The monomer–dimer gas on a three-dimensional net with coordination 3, 5 and 6

The infinite net has sites A, B, C and D in each cell (r₁,r₂,r₃). The bonds are A–C, A–C(1,0,0), A–C(0,−1,0), A–D, A–D(1,0,−1), B–C, B–D, B–D(0,0,−1), C–D, C–D(0,0,−1) and their translates, where a bare letter means cell 0. Dimers cover bonds, no two sharing a site, with activity z = 1. Bound the pressure p = lim (ln Z)/N per site.

Bounds are rounded outwards (lower ones down, upper ones up). Gaps and percentages come from the printed numbers.

By Heilmann–Lieb the matching polynomial's roots are real, with squares x ≤ 4(6 − 1) = 20. So p is the mean of g(x) = ½ ln(1 + x), whose derivatives alternate in sign. By Godsil, ⟨xᵏ⟩ counts closed walks of length 2k on the tree of self-avoiding paths.

From A, the paths of 1, 2, … steps number 5, 25, 92, 356, 1368, and the closed walks of 2, 4, … steps 5, 5² + 5×5 = 50, 5³ + 2×5×25 + 5×5² + 92 = 592, then 7566 and 101114.
From B, the paths of 1, 2, … steps number 3, 15, 58, 240, 946, and the closed walks of 2, 4, … steps 3, 3² + 3×5 = 24, 3³ + 2×3×15 + 3×5² + 58 = 250, then 2938 and 37018.
From C, the paths of 1, 2, … steps number 6, 24, 96, 364, 1420, and the closed walks of 2, 4, … steps 6, 6² + 3×4 + 2 + 2×5 = 60, 6³ + 2×6×24 + 3×4² + 2² + 2×5² + 96 = 702, then 8874 and 117580.
From D, the paths of 1, 2, … steps number 6, 22, 90, 350, 1362, and the closed walks of 2, 4, … steps 6, 6² + 2×4 + 2×2 + 2×5 = 58, 6³ + 2×6×22 + 2×4² + 2×2² + 2×5² + 90 = 660, then 8174 and 106668.
With four rings of 3 bonds per cell, the mean first departs from that on the tree of all non-reversing paths at k = 3: 557 − 6×4/4 = 551.

For k = 0, 1, …, the moments mₖ = ⟨xᵏ⟩ begin 1, 5, 48, 551, 6888, 90595, 1232904, 17196856. The means of (20 − x)xᵏ begin 15, 52, 409, 4132, 47165, 578996.

A Gauss, Radau or Lobatto rule replaces the spectrum by a few weighted nodes with the same moments up to order K, fixing none, one or both ends of x's range as nodes. The others are the roots of a polynomial that is orthogonal under the weight which vanishes at those ends. The rule integrates a Hermite interpolant of g, whose remainder has one sign, so rules with a node at 0 give lower bounds and the others upper bounds.
K = 1: Lobatto gives (3/4) g(0) + (1/4) g(20), so p ≥ 0.380.
   Gauss gives g(5), so p ≤ 0.896.
K = 2: Radau gives (23/48) g(0) + (25/48) g(48/5), so p ≥ 0.614.
   Radau gives (225/248) g(52/15) + (23/248) g(20) ≈ 0.6789 + 0.1412, so p ≤ 0.821.
K = 3: Lobatto gives 0.4194 g(0) + 0.54483 g(409/52) + 0.035737 g(20) ≈ 0 + 0.594 + 0.054, so p ≥ 0.648.
   Gauss, from the roots of 23x² − 311x + 451, gives 0.6723 g(1.652) + 0.3277 g(11.87) ≈ 0.328 + 0.419, so p ≤ 0.747.
K = 4: Radau, from the roots of 451x² − 7992x + 27023, gives 0.32236 g(0) + 0.4553 g(4.549) + 0.22237 g(13.17) ≈ 0 + 0.3901 + 0.2948, so p ≥ 0.684.
   Radau, from the roots of 3431x² − 40712x + 47583, gives 0.6157 g(1.314) + 0.3699 g(10.55) + 0.01438 g(20) ≈ 0.258 + 0.453 + 0.022, so p ≤ 0.733.
K = 5: Lobatto, from the roots of 47583x² − 762592x + 2217061, gives 0.2946 g(0) + 0.4359 g(3.816) + 0.2637 g(12.21) + 0.005828 g(20) ≈ 0 + 0.3426 + 0.3403 + 0.0089, so p ≥ 0.691.
   Gauss, from the roots of 8711x³ − 190018x² + 1004045x − 699122, gives 0.5039 g(0.8183) + 0.3371 g(7.016) + 0.1590 g(13.98) ≈ 0.151 + 0.351 + 0.215, so p ≤ 0.717.
K = 6: Radau, from the roots of 349561x³ − 9069444x² + 65884387x − 114592620, gives 0.24344 g(0) + 0.37610 g(2.541) + 0.26264 g(8.885) + 0.11782 g(14.52) ≈ 0 + 0.2378 + 0.3009 + 0.1615, so p ≥ 0.700.
   Radau, from the roots of 6531289x³ − 131483376x² + 622432643x − 371805520, gives 0.47106 g(0.69618) + 0.3325 g(6.159) + 0.1941 g(13.28) + 0.002377 g(20) ≈ 0.1244 + 0.3272 + 0.2580 + 0.0036, so p ≤ 0.714.

Gaps are relative to the last row's midpoint, p ≈ 0.706, and some odd K are skipped.
K | p ≥ | p ≤ | gap/p
6 | 0.700 | 0.714 | 2.0%
7 | 0.7019 | 0.7090 | 1.0%
8 | 0.7041 | 0.7081 | 0.57%
10 | 0.7053 | 0.7066 | 0.18%
12 | 0.70568 | 0.70608 | 0.057%
These rules and 12 exact moments took 3 s. The Mayer series begins 5/2 − 12 + 551/6 − 861 ≈ −778.7, with growing terms. At K = 8, knowing only x ≤ 40 gives p ≤ 0.7086, and having no ceiling p ≤ 0.7090, which multiply the gap by 1.1 and 1.2.

The covered share of the sites is ρ = ⟨zx/(1 + zx)⟩. Its derivatives in x alternate too, and the rules without the top node are Padé approximants. These are the first few.
ρ ≤ 5z/(1 + 5z) ≤ 0.8334
ρ ≥ 25z/(5 + 48z) ≥ 0.4716
ρ ≤ (115z + 451z²)/(23 + 311z + 451z²) ≤ 0.7211
ρ ≥ (2255z + 18312z²)/(451 + 7992z + 27023z²) ≥ 0.5799
ρ ≤ (43555z + 531962z² + 699122z³)/(8711 + 190018z + 1004045z² + 699122z³) ≤ 0.6702
K = 12 gives 0.6357 ≤ ρ ≤ 0.6383. The Bethe approximation, which ignores rings, gives p ≈ 0.7080, and that lies 0.27% of p above the upper bound.